The monomer–dimer gas on the diamond lattice with second neighbours

The infinite diamond lattice with second neighbours has sites A and B in each cell (r₁,r₂,r₃). With a bare letter meaning cell 0, the bonds of type 1 are the translates of A–B, A–B(−1,0,0), A–B(0,−1,0) and A–B(0,0,−1); those of type 2 are the translates of A–A(1,0,0), A–A(0,1,0), A–A(0,0,1), A–A(1,−1,0), A–A(1,0,−1), A–A(0,1,−1), B–B(1,0,0), B–B(0,1,0), B–B(0,0,1), B–B(1,−1,0), B–B(1,0,−1) and B–B(0,1,−1). Dimers cover bonds, no two sharing a site, with activity 2z on type 1 and z on type 2, where z = 1. Bound the pressure p = lim (ln Z)/N per site.

Bounds are rounded outwards (lower ones down, upper ones up), and the gaps between them come from the printed numbers.

By Heilmann–Lieb the matching polynomial's roots are real, with squares x ≤ 4×19 = 76, as a path continues along bonds of total weight at most 19. So p is the mean of g(x) = ½ ln(1 + x), whose derivatives alternate in sign. By Godsil, ⟨xᵏ⟩ counts closed walks of length 2k on the tree of self-avoiding paths, each outward step weighted by its activity over z.

From any site, the paths of 1, 2, … steps weigh 20, 372, 6732, 120252, and the closed walks of 2, 4, … steps 20, 20² + 4×2×18 + 12×19 = 772, 20³ + 2×20×372 + 4×2×18² + 12×19² + 6732 = 36536, then 1913020 and 106408760.
With 28 rings of 3 bonds per cell, of total weight 64, the mean first departs from that on the tree of all non-reversing paths at k = 3: 36728 − 6×64/2 = 36536.

For k = 0, 1, …, the moments mₖ = ⟨xᵏ⟩ begin 1, 20, 772, 36536, 1913020, 106408760, 6161663776. The means of (76 − x)xᵏ begin 56, 748, 22136, 863716, 38980760, 1925401984.

A Gauss, Radau or Lobatto rule replaces the spectrum by a few weighted nodes with the same moments up to order K, fixing none, one or both ends of x's range as nodes. The others are the roots of a polynomial that is orthogonal under the weight which vanishes at those ends. The rule integrates a Hermite interpolant of g, whose remainder has one sign, so rules with a node at 0 give lower bounds and the others upper bounds.
K = 1: Lobatto gives (14/19) g(0) + (5/19) g(76), so p ≥ 0.571.
   Gauss gives g(20), so p ≤ 1.523.
K = 2: Radau gives (93/193) g(0) + (100/193) g(193/5), so p ≥ 0.953.
   Radau gives (784/877) g(187/14) + (93/877) g(76) ≈ 1.1909 + 0.2303, so p ≤ 1.422.
K = 3: Lobatto gives 0.4043 g(0) + 0.54466 g(5534/187) + 0.05107 g(76) ≈ 0 + 0.9316 + 0.1109, so p ≥ 1.042.
   Gauss, from the roots of 31x² − 1758x + 11228, gives 0.69874 g(7.3357) + 0.30126 g(49.374) ≈ 0.7409 + 0.5904, so p ≤ 1.332.
K = 4: Radau, from the roots of 2807x² − 209471x + 2957753, gives 0.3162 g(0) + 0.4917 g(18.91) + 0.1921 g(55.71) ≈ 0 + 0.735 + 0.388, so p ≥ 1.123.
   Radau, from the roots of 14169x² − 662716x + 3251189, gives 0.6213 g(5.569) + 0.35174 g(41.20) + 0.026936 g(76) ≈ 0.585 + 0.658 + 0.059, so p ≤ 1.302.

Gaps are relative to the last row's midpoint, p ≈ 1.22.
K | p ≥ | p ≤ | gap/p
5 | 1.149 | 1.271 | 10%
6 | 1.177 | 1.259 | 6.7%
These rules and 6 exact moments took 1 s. The Mayer series begins 10 − 193 + 18268/3 − 478255/2 ≈ −233221, with growing terms. At K = 6, knowing only x ≤ 152 gives p ≤ 1.266, and having no ceiling p ≤ 1.271, which multiply the gap by 1.1 and 1.1.

The covered share of the sites is ρ = ⟨zx/(1 + zx)⟩. Its derivatives in x alternate too, and the rules without the top node are Padé approximants. These are the first few.
ρ ≤ 20z/(1 + 20z) ≤ 0.9524
ρ ≥ 100z/(5 + 193z) ≥ 0.5050
ρ ≤ (620z + 11228z²)/(31 + 1758z + 11228z²) ≤ 0.9102
ρ ≥ (56140z + 2022416z²)/(2807 + 209471z + 2957753z²) ≥ 0.6556
K = 6 gives 0.72 ≤ ρ ≤ 0.87. The Bethe approximation, which ignores rings, gives p ≈ 1.2211, and that is not excluded by the bounds.